Exactly solvable pieces for the spin-1/2 Heisenberg model on the simple cubic lattice with third-neighbour bonds, J = (1, 1/4)

Spins 1/2 sit on the infinite simple cubic lattice with third-neighbour bonds. Its 3D cell has one site (A), and A(1,0,0) is A shifted by (1,0,0) cells. Each cell's seven bonds form two symmetry classes:
class 1, J₁ = 1: A–A(1,0,0), A–A(0,1,0), A–A(0,0,1) (first neighbours, making a connected net)
class 2, J₂ = 1/4: A–A(1,1,1), A–A(1,1,−1), A–A(1,−1,1), A–A(1,−1,−1) (third neighbours, making separate nets)
H = Σ J Sᵢ·Sⱼ counts each bond once, with ħ = 1. Bound the ground-state energy per site, e.

Decimal bounds are rounded outwards (lower ones down, upper ones up). Gaps and percentages come from the printed numbers.

Let cₖ be the mean of ⟨S·S⟩ over class k. The classes have 3 and 4 bonds per site, so e = 3c₁ + c₂. An operator inequality on a small piece, averaged over its symmetry copies, constrains c₁ and c₂ in any state. Minimizing e under such constraints gives a lower bound. A piece's sites are numbered as listed, and a sum of spins shares its letter with its quantum number.

Single bonds allow −3/4 ≤ c₁, c₂ ≤ 1/4, so e ≥ −3, with the optimum c = (−3/4, −3/4).

Stars.
(a) On the six-arm star {A, A(1,0,0), A(−1,0,0), A(0,1,0), A(0,−1,0), A(0,0,1), A(0,0,−1)}, K = S₂+…+S₇ and T = S₁+K give S₁·K = (1/2)T(T+1) − (1/2)K(K+1) − 3/8, with minimum −2 at (K, T) = (3, 5/2) (next −3/2 at (2, 3/2), then −1 at (1, 1/2)). Its six bonds of class 1 give 6c₁ ≥ −2, which the last optimum's −9/2 violates.
(b) On the 14-arm star {A, A(1,0,0), A(−1,0,0), A(0,1,0), A(0,−1,0), A(0,0,1), A(0,0,−1), A(1,1,1), A(1,1,−1), A(1,−1,1), A(1,−1,−1), A(−1,1,1), A(−1,1,−1), A(−1,−1,1), A(−1,−1,−1)}, K = S₂+…+S₁₅ and T = S₁+K give S₁·K = (1/2)T(T+1) − (1/2)K(K+1) − 3/8, with minimum −4 at (K, T) = (7, 13/2) (next −7/2 at (6, 11/2), then −3 at (5, 9/2)). Its six class-1 and eight class-2 bonds give 6c₁ + 8c₂ ≥ −4, which the last optimum's −21/2 violates.
By (a) and (b), e = (3/8)(6c₁) + (1/8)(6c₁ + 8c₂) ≥ −3/4 − 1/2 = −5/4, now at c = (−1/3, −1/4).

Complete multipartite pieces.
(c) On the complete bipartite graph of 2 + 4 sites {A, A(1,1,0), A(1,0,0), A(0,1,0), A(0,0,1), A(0,0,−1)}, K = S₁+S₂, L = S₃+S₄+S₅+S₆ and T = K+L give K·L = (1/2)T(T+1) − (1/2)L(L+1) − (1/2)K(K+1), with minimum −3 at (K, L, T) = (1, 2, 1) (next −2 at (1, 1, 0)). Its bonds 1–3, 1–4, 1–5, 1–6, 2–3, 2–4 (class 1) and 2–5, 2–6 (class 2) give 6c₁ + 2c₂ ≥ −3, which the last optimum's −5/2 satisfies.
They gain nothing, as c = (−1/3, −1/4) still satisfies all 12 inequalities kept for these pieces. The others aren't listed here.

Trial states give upper bounds.
Put A up, reversing with each step along the first, second or third axis. Then 3 of 3 and 4 of 4 bonds are antiparallel, so c = (−1/4, −1/4) and e ≤ −1.
On each antiparallel bond of class 1, with i up and j down, now apply exp(−2iθ SˣᵢSʸⱼ), and write s = sin θ, u = cos θ. These gates commute, and a partner of spin S shortens a site's mean spin by u^(2S). Summing 2S over a site's partners gives m = 6. With g = uᵐ⁻¹, a gated bond's ⟨S·S⟩ is multiplied by gᵢgⱼ + s(gᵢ + gⱼ), and any other's by u^(2S) for each partner that its ends don't share:
  c₁ = −(1/4)u¹⁰ − (1/2)su⁵
  c₂ = −(1/4)u¹²
At s = 0.13, c ≈ (−0.291866, −0.225697) and e ≤ −1.1012.

Each row keeps the pieces above it, except in the last column. Gaps run from the exact fractions above to the −1.1012 of the gated state, relative to its magnitude.
pieces added | inequalities kept for these pieces (the strongest for each left side) | e ≥ | gap | e ≥ from these and single bonds
single bonds | 4 | −3.0000 | 172% | −3.0000
stars | 6 | −1.2500 | 14% | −1.2500
complete multipartite pieces | 12 | −1.2500 | 14% | −1.5000
The last column also rests on:
  for complete multipartite pieces, e = (1/2)(6c₁ + 2c₂) ≥ −3/2
Of the inequalities kept in all rows together, 15 aren't printed above, as no bound in the table needs them.

So −1.2500 ≤ e ≤ −1.1012. The gated state leaves slack 0.2488 in (a) and 0.4432 in (b). Multiplied by 3/8 and 1/8, that is 63% and 37% of the gap of 0.1488. With e ≤ −1.1012, the inequalities above force −0.334 ≤ c₁ ≤ −0.267; −0.300 ≤ c₂ ≤ −0.101. Separable pairs have c₁ ≥ −1/4, so there are entangled bonds in class 1.

Varying J₂ alone also uses:
  8c₂ ≥ −5/2, from equal weights on the eight-arm star {A, A(1,1,1), A(1,1,−1), A(1,−1,1), A(1,−1,−1), A(−1,1,1), A(−1,1,−1), A(−1,−1,1), A(−1,−1,−1)}
The bound is then a broken line:
J₂ | optimal c | e ≥
0 to 1 | (−1/3, −1/4) | −1 − J₂
1 to 2 | (−1/4, −5/16) | −3/4 − (5/4)J₂